Bounds on the spin states of a linear bridge between two t₂g² ions

The cluster has eight orbitals and eight electrons, with model parameters in eV:
- ion A: orbitals xz, yz and xy at ε = −2, with xy raised by 0.5; U = 6, J = 1
- ligand L: orbitals x and y at ε = −6; U = 4, J = 1.2
- ion B: orbitals xz, yz and xy at ε = −2; U = 6, J = 1
Each atom has Σ εᵢnᵢ + U Σ nᵢ↑nᵢ↓, plus Kanamori's (U − 5J/2)nᵢnⱼ − 2J Sᵢ·Sⱼ + J(c†ᵢ↑c†ᵢ↓cⱼ↓cⱼ↑ + h.c.) for each pair of its orbitals. The hopping −t Σσ (c†ᵢσ cⱼσ + h.c.) has t = 0.7 for A(xz)–L(x), A(yz)–L(y), B(xz)–L(x) and B(yz)–L(y).

E(S) is this finite model's lowest energy with total spin S, measured from −14 eV, the rounded minimum without hopping. Which spin is lowest, and how much of the Hilbert space does a proof need?

Bounds are rounded outwards (lower ones down, upper ones up, after a tiny safety margin that can shift even round values). Unless stated otherwise, differences and percentages come from the printed numbers.

Write n(s) for an atom with n electrons and spin s. The atomic multiplets used below are
- A: 1(1/2) at −2; 2(1) at −1; 2(0) at 1 and 1.586; 3(1/2) at 6.382 and 8.618
- L: 2(1) at −11.6; 3(1/2) at −12; 4(0) at −12
- B: 1(1/2) at −2; 2(1) at −1; 2(0) at 1; 3(3/2) at 3; 3(1/2) at 6 and 8

Sort the states of spin S into classes by the multiplet on each atom. If a state's parts have lengths xₖ, then ⟨H⟩ ≥ Σ fₖxₖ² − 2Σ τₖₗxₖxₗ, where fₖ is class k's atomic energy and τₖₗ, for l < k, is the norm of the hopping between two classes. So this comparison matrix's lowest eigenvalue bounds E(S) from below. H also conserves the parity of the electron count in each of {A(xz), L(x), B(xz)}, {A(yz), L(y), B(yz)}, A(xy) and B(xy), so each parity sector can have its own matrix, and E(S) is at least the least of their bounds. Numerically a lowest state lies in (even, odd, even, odd) for S = 0, 1 and 2. There the matrix has 104 classes for S = 0, 128 classes for S = 1 and 50 classes for S = 2, of which the table lists the main ones.

class | A L B | f | τ to earlier rows, S = 0 | τ to earlier rows, S = 1 | τ to earlier rows, S = 2 | x² at the bound, S = 2 | true weight
1 | 2(1) 4(0) 2(1) | 0 | – | – | – | 0.924 | 0.934
2 | 2(0) 4(0) 2(1) | 2 | no such state | – | no such state | – | –
3 | 2(1) 4(0) 2(0) | 2 | no such state | – | no such state | – | –
4 | 2(0) 4(0) 2(1) | 2.586 | no such state | – | no such state | – | –
5 | 1(1/2) 4(0) 3(3/2) | 3 | no such state | – | – | 0.003 | 0.001
6 | 2(1) 3(1/2) 3(3/2) | 4 | 0.808 to 1 | 0.808 to 1, 0.857 to 5 | 0.808 to 1, 0.857 to 5 | 0.041 | 0.036
7 | 1(1/2) 4(0) 3(1/2) | 6 | – | – | no such state | – | –
8 | 2(0) 3(1/2) 3(3/2) | 6 | no such state | 0.808 to 2, 0.700 to 5 | 0.700 to 5 | 0.0001 | 0.00003
9 | 3(1/2) 4(0) 1(1/2) | 6.382 | – | – | no such state | – | –
10 | 2(1) 3(1/2) 3(1/2) | 7 | 0.756 to 1, 0.857 to 7 | 0.756 to 1, 1.11 to 3, 0.857 to 7 | 0.756 to 1 | 0.011 | 0.010
11 | 3(1/2) 3(1/2) 2(1) | 7.382 | 0.842 to 1, 1.21 to 9 | 0.842 to 1, 0.842 to 2, 1.12 to 4, 1.21 to 9 | 0.842 to 1 | 0.012 | 0.012
12 | 2(1) 3(1/2) 3(1/2) | 9 | 0.495 to 1 | 0.495 to 1, 0.495 to 3 | 0.495 to 1 | 0.003 | 0.003
13 | 3(1/2) 3(1/2) 2(1) | 9.618 | 0.520 to 1 | 0.520 to 1, 0.520 to 2, 0.474 to 4 | 0.520 to 1 | 0.003 | 0.003
14 | 3(1/2) 2(1) 3(3/2) | 11.782 | 0.595 to 6, 1.14 to 11 | 0.595 to 6, 0.729 to 8, 1.14 to 11 | 0.595 to 6, 0.729 to 8, 0.904 to 11 | 0.0004 | 0.0001
the rest | … | … | … | … | … | 0.002 | 0.0006

With their entries unrounded, the whole matrices' lowest eigenvalues are at least −0.3967, −0.4574 and −0.4057. Next, keep all states below a cut in f. Alone they give an upper bound. Keeping their coupling to the rest, whose own block is replaced by floors from its comparison matrix, gives a lower bound. For S = 2 the cuts keep 9, 9, 39, 162 and 272 of 720 states. The last row is a verified diagonalization, and the others took 73 s in all.

method | E(0) | E(1) | E(2)
classes by charge alone | ≥ −0.9524 | ≥ −0.9912 | ≥ −0.7797
classes by multiplet | ≥ −0.4235 | ≥ −0.4940 | ≥ −0.4319
classes by multiplet and parity | ≥ −0.3967 | ≥ −0.4574 | ≥ −0.4057
cut at 1 eV | [−0.397, 0.001] | [−0.458, 0.001] | [−0.406, 0.001]
cut at 3 eV | [−0.397, 0.001] | [−0.458, 0.001] | [−0.406, 0.001]
cut at 6 eV | [−0.397, −0.157] | [−0.458, −0.158] | [−0.406, −0.161]
cut at 10 eV | [−0.3941, −0.3738] | [−0.3931, −0.3744] | [−0.3929, −0.3755]
cut at 16 eV | [−0.3875, −0.3771] | [−0.3886, −0.3781] | [−0.3889, −0.3800]
all states | [−0.38562, −0.38561] | [−0.38625, −0.38624] | [−0.38746, −0.38745]

For S = 2 the multiplet bound in the sector shown misses the last row's upper end by 0.01825 eV, or 4.7% of |E(2)|, which measures the gain from hopping. Making the true state's couplings between classes all negative accounts for 5% of the unrounded slack; that part is interference around loops of classes. The ground state is a quintet, as the same diagonalization puts the spins not shown at or above 3.902 eV, and the triplet is 1.20 to 1.22 meV higher. Only the last row puts every other spin shown above its energy. Comparing the bounds by multiplet and parity with each other would wrongly favour S = 1. Successive intervals from S = 0 are in the ratio 1 : 1.92, where a Heisenberg coupling gives 1 : 2 and pure double exchange gives equal ones.

With every hopping scaled, the bound by multiplet and parity and a Lanczos vector give these brackets.

factor | E(0) | E(1) | E(2) | width/|E(2)|
0.25 | [−0.02478, −0.02473] | [−0.02499, −0.02473] | [−0.02482, −0.02474] | 0.32%
0.5 | [−0.09909, −0.09837] | [−0.1026, −0.0984] | [−0.0997, −0.0985] | 1.2%
1.5 | [−0.898, −0.843] | [−1.232, −0.845] | [−0.993, −0.849] | 17%
2 | [−1.707, −1.451] | [−2.810, −1.481] | [−2.292, −1.643] | 40%